Testing a local energy checked on a grid for a three-term power-law potential in three dimensions

(a) A particle in three dimensions has H = −∇² + V with V = r² − 2/r + 2/r² (ħ²/2m = 1). E₀ is its lowest energy. The ground state has no node, so work among radial states. Here ∇²ψ = ψ″ + 2ψ′/r, with weight r². Let C be the least value of Hξ/ξ at r = 1/2, 1 and 2, where ξ > 0 has −ξ′/ξ = r − 1/(2r). Prove or refute the claim E₀ ≥ C.
(b) As in (a), with V = r² − 10/r + 2/r² and −ξ′/ξ = 7/2 − 3/(2r).
(c) As in (a), with V = r² − 16/r + 2/r² and −ξ′/ξ = 5 − 2/r.

Bounds are rounded outwards (lower ones down, upper ones up). Gaps and percentages come from the rounded numbers as printed.

(a) The local energy is r² − 2/r + 2/r² + (3 − 1/(2r²)) − (r² − 1 + 1/(4r²)) = 4 − 2/r + 5/(4r²), with the values
  r = 1/2: 4 − 4 + 5 = 5
  r = 1: 4 − 2 + 5/4 = 13/4
  r = 2: 4 − 1 + 5/16 = 53/16
so C = 13/4 = 3.25. But at r = 3/2 it is 4 − 4/3 + 5/9 = 29/9, which is lower, so Barta's inequality with ξ does not give C.

For real W(r), integrating ‖ψ′ + Wψ‖² by parts gives H = A†A + U, with A = d/dr + W and U = V + div W − W², where div W = W′ + 2W/r (it is enough to treat ψ that vanish near r = 0). As A†A ≥ 0, E₀ ≥ inf U, and a number lies under U if the difference can be written with no negative term. With W = kr + b + a/r, U = (1 − k²)r² − 2bkr − 2ak − b² + 3k + (−2ab + 2b − 2)/r + (−a² + a + 2)/r², and inf U is largest near a = −0.938, b = 0.328 and k = 0.934. For W = 23r/25 + 9/25 − 24/(25r),
  div W = 69/25 + 18/(25r) − 24/(25r²) and W² = 529r²/625 + 414r/625 − 1023/625 − 432/(625r) + 576/(625r²)
  U = 96r²/625 − 414r/625 + 2748/625 − 368/(625r) + 74/(625r²)
  r²(U − 847/250) = 96r⁴/625 − 414r³/625 + 1261r²/1250 − 368r/625 + 74/625 = (r − 1/2)²[(96/625)(r − 53/32)² + 161/4000] + 3/1000 ≥ 0
so E₀ ≥ 847/250 = 3.388. That exceeds C, so the claim is true here.

Upper bound. The mean energy of any trial state is at least E₀. The state ψ = r e^(−a²r²/2) has ⟨rⁿ⁺²⟩/⟨rⁿ⟩ = (n + 5)/(2a²) and ⟨r⟩ = 8/(3√π·a), and kinetic energy 7a²/6. So ⟨H⟩ = 7a²/6 + 5/(2a²) − 8a/(3√π) + 4a²/3, which has a minimum near a = 1.08, and a = 11/10 gives E₀ ≤ 847/600 + 250/121 − 44/(15√π) + 121/75 < 3.437.

So 3.388 ≤ E₀ ≤ 3.437, a gap of 2.0% of the zero-point energy (2.42). Numerically (uncertified) E₀ ≈ 3.4180. On the same scale the lower bound misses it by 1.2%, and the upper by 0.79%. C = 3.25 lies below the numerical E₀ by 6.9% of that scale.

(b) The local energy is r² − 10/r + 2/r² + (7/r − 3/(2r²)) − (49/4 − 21/(2r) + 9/(4r²)) = r² − 49/4 + 15/(2r) − 7/(4r²), with the values
  r = 1/2: 1/4 − 49/4 + 15 − 7 = −4
  r = 1: 1 − 49/4 + 15/2 − 7/4 = −11/2
  r = 2: 4 − 49/4 + 15/4 − 7/16 = −79/16
so C = −11/2 = −5.5. But at r = 1/4 it is 1/16 − 49/4 + 30 − 28 = −163/16, which is lower, so Barta's inequality with ξ does not give C.

With W = kr + b + a/r, U = (1 − k²)r² − 2bkr − 2ak − b² + 3k + (−2ab + 2b − 10)/r + (−a² + a + 2)/r², and inf U is largest near a = −0.960, b = 2.33 and k = 0.474. For W = r/2 + 23/10 − 19/(20r),
  div W = 3/2 + 23/(5r) − 19/(20r²) and W² = r²/4 + 23r/10 + 217/50 − 437/(100r) + 361/(400r²)
  U = 3r²/4 − 23r/10 − 71/25 − 103/(100r) + 59/(400r²)
  r²(U + 1059/200) = 3r⁴/4 − 23r³/10 + 491r²/200 − 103r/100 + 59/400 = (r − 3/8)²[(3/4)(r − 139/120)² + 319/9600] + (11/1600)(r − 7/16)² ≥ 0
so E₀ ≥ −1059/200 = −5.295. That exceeds C, so the claim is true here.

Upper bound. The state ψ = r e^(−ar) has ⟨rⁿ⁺¹⟩/⟨rⁿ⟩ = (n + 5)/(2a), and kinetic energy a²/3. So ⟨H⟩ = a²/3 + 15/(2a²) − 5a + 2a²/3, which has a minimum near a = 2.83, and a = 11/4 gives E₀ ≤ 121/48 + 120/121 − 55/4 + 121/24 = −10059/1936 < −5.1957.

A more flexible state does better. Take ψ = (1 + 3r/2)φ with φ = r e^(−7r/2), so that ψ′/φ = −21r/4 − 1/2 + 1/r. Averaging over the normalized φ², ⟨rⁿ⁺¹⟩/⟨rⁿ⟩ = (n + 5)/7, so ⟨1/r²⟩ = 49/12, ⟨1/r⟩ = 7/4, ⟨r⟩ = 5/7, ⟨r²⟩ = 30/49, ⟨r³⟩ = 30/49 and ⟨r⁴⟩ = 240/343. Then
  norm = ⟨9r²/4 + 3r + 1⟩ = 135/98 + 15/7 + 1 = 443/98
  kinetic = ⟨441r²/16 + 21r/4 − 41/4 − 1/r + 1/r²⟩ = 135/8 + 15/4 − 41/4 − 7/4 + 49/12 = 305/24
  potential = ⟨9r⁴/4 + 3r³ + r² − 45r/2 − 51/2 − 4/r + 2/r²⟩ = 540/343 + 90/49 + 30/49 − 225/14 − 51/2 − 7 + 49/6 = −74873/2058
and E₀ ≤ (305/24 − 74873/2058)/(443/98) < −5.2369.

So −5.2950 ≤ E₀ ≤ −5.2369, a gap of 0.82% of the zero-point energy (7.10). Numerically (uncertified) E₀ ≈ −5.24240. On the same scale the lower bound misses it by 0.74%, and the upper bounds −5.1957 and −5.2369 by 0.66% and 0.077%. C = −5.5 lies below the numerical E₀ by 3.6% of that scale.

(c) The local energy is r² − 16/r + 2/r² + (10/r − 2/r²) − (25 − 20/r + 4/r²) = r² − 25 + 14/r − 4/r², with the values
  r = 1/2: 1/4 − 25 + 28 − 16 = −51/4
  r = 1: 1 − 25 + 14 − 4 = −14
  r = 2: 4 − 25 + 7 − 1 = −15
so C = −15. But at r = 1/4 it is 1/16 − 25 + 56 − 64 = −527/16, which is lower, so Barta's inequality with ξ does not give C.

The state ψ = r e^(−ar) has ⟨rⁿ⁺¹⟩/⟨rⁿ⟩ = (n + 5)/(2a), and kinetic energy a²/3. So ⟨H⟩ = a²/3 + 15/(2a²) − 8a + 2a²/3, which has a minimum near a = 4.11, and a = 4 gives E₀ ≤ 16/3 + 15/32 − 32 + 32/3 = −497/32 < −15.531. That is less than C, so the claim is false.

A valid lower bound. With W = b + a/r, U = r² − b² + (−2ab + 2b − 16)/r + (−a² + a + 2)/r², and inf U is largest near a = −1.00 and b = 4.06. For W = 49/12 − 1/r,
  div W = 49/(6r) − 1/r² and W² = 2401/144 − 49/(6r) + 1/r²
  U = r² − 2401/144 + 1/(3r)
  r(U + 79/5) = r³ − 629r/720 + 1/3 = r(r − 2/3)² + (4/3)(r − 1/2)² + 11r/720 ≥ 0
so E₀ ≥ −79/5 = −15.8.

So −15.800 ≤ E₀ ≤ −15.531, a gap of 1.6% of the zero-point energy (16.4). Numerically (uncertified) E₀ ≈ −15.5489. On the same scale the lower bound misses it by 1.5%, and the upper by 0.11%. C = −15 lies above the numerical E₀ by 3.3% of that scale.